Proving the ground-state spin of a dimer of corner-sharing t₂g ions with nine electrons as Hund's coupling varies

The cluster has six orbitals and nine electrons, with model parameters in eV:
- ions A and B: orbitals xz, yz and xy at ε = 0; U = 1.5, J = 0.3
Each atom has Σ εᵢnᵢ + U Σ nᵢ↑nᵢ↓, plus Kanamori's (U − 5J/2)nᵢnⱼ − 2J Sᵢ·Sⱼ + J(c†ᵢ↑c†ᵢ↓cⱼ↓cⱼ↑ + h.c.) for each pair of its orbitals. The hopping −t Σσ (c†ᵢσ cⱼσ + h.c.) has t = 0.3 for A(xz)–B(xz) and A(yz)–B(yz).

Let H(λ) be this Hamiltonian with J multiplied by λ. E(S) is the finite model's lowest energy with nine electrons and total spin S. Which spin is lowest at each point of 0.4 ≤ λ ≤ 1.2?

Lower bounds are rounded down, intervals where the spin is proved are rounded inwards, and those that contain a crossing outwards. Percentages come from the printed intervals.

Values on a grid prove nothing in between, but each E is a minimum of functions linear in λ, and so is concave. It therefore lies above the chord through any two lower bounds, between their points, and below the straight line ⟨H(λ)⟩ of any one trial state, whose slope is that state's energy of the J terms per unit λ. The lower bounds below come from verified Cholesky factorizations (the numbers of multiplets are 70 for S = 1/2 and 20 for S = 3/2; 0.05 s in all), and the lines from the lowest state at each point, rounded upwards.

λ | E(1/2) ≥ | line above E(1/2) | E(3/2) ≥ | line above E(3/2)
0.4 | 19.4862 | 23.3527 − 9.6658λ | 19.5815 | 23.5508 − 9.9229λ
0.8 | 15.6015 | 23.4026 − 9.7512λ | 15.6091 | 23.563 − 9.9423λ
0.84 | 15.2113 | 23.4081 − 9.7578λ | 15.2113 | 23.5656 − 9.9454λ
1.2 | 11.6892 | 23.4576 − 9.8069λ | 11.6231 | 23.622 − 9.999λ

The lines above E(1/2) from λ = 0.4 and 0.8 meet at λ ≈ 0.58431, at a height of 17.7049. The rival chord, under E(3/2), is at 17.7511 there and clears both ends too, so S = 1/2 on that whole interval. The points were chosen one at a time, each near the middle of a long stretch that was still open. Using every interval's chords and the lines from its two ends, they decide this much:

point added | proved | share of the range left open
0.4 and 1.2 | S = 1/2 on (0.4, 0.737); S = 3/2 on (0.939, 1.2) | 25%
0.8 | S = 1/2 on (0.4, 0.834); S = 3/2 on (0.848, 1.2) | 1.8%
0.84 | S = 1/2 on (0.4, 0.8386); S = 3/2 on (0.8411, 1.2) | 0.31%

The doublet and the quartet cross somewhere in 0.8386 ≤ λ ≤ 0.8411. At λ = 0.84 their lines' slopes are −9.7578 and −9.9454, so raising λ favours the quartet.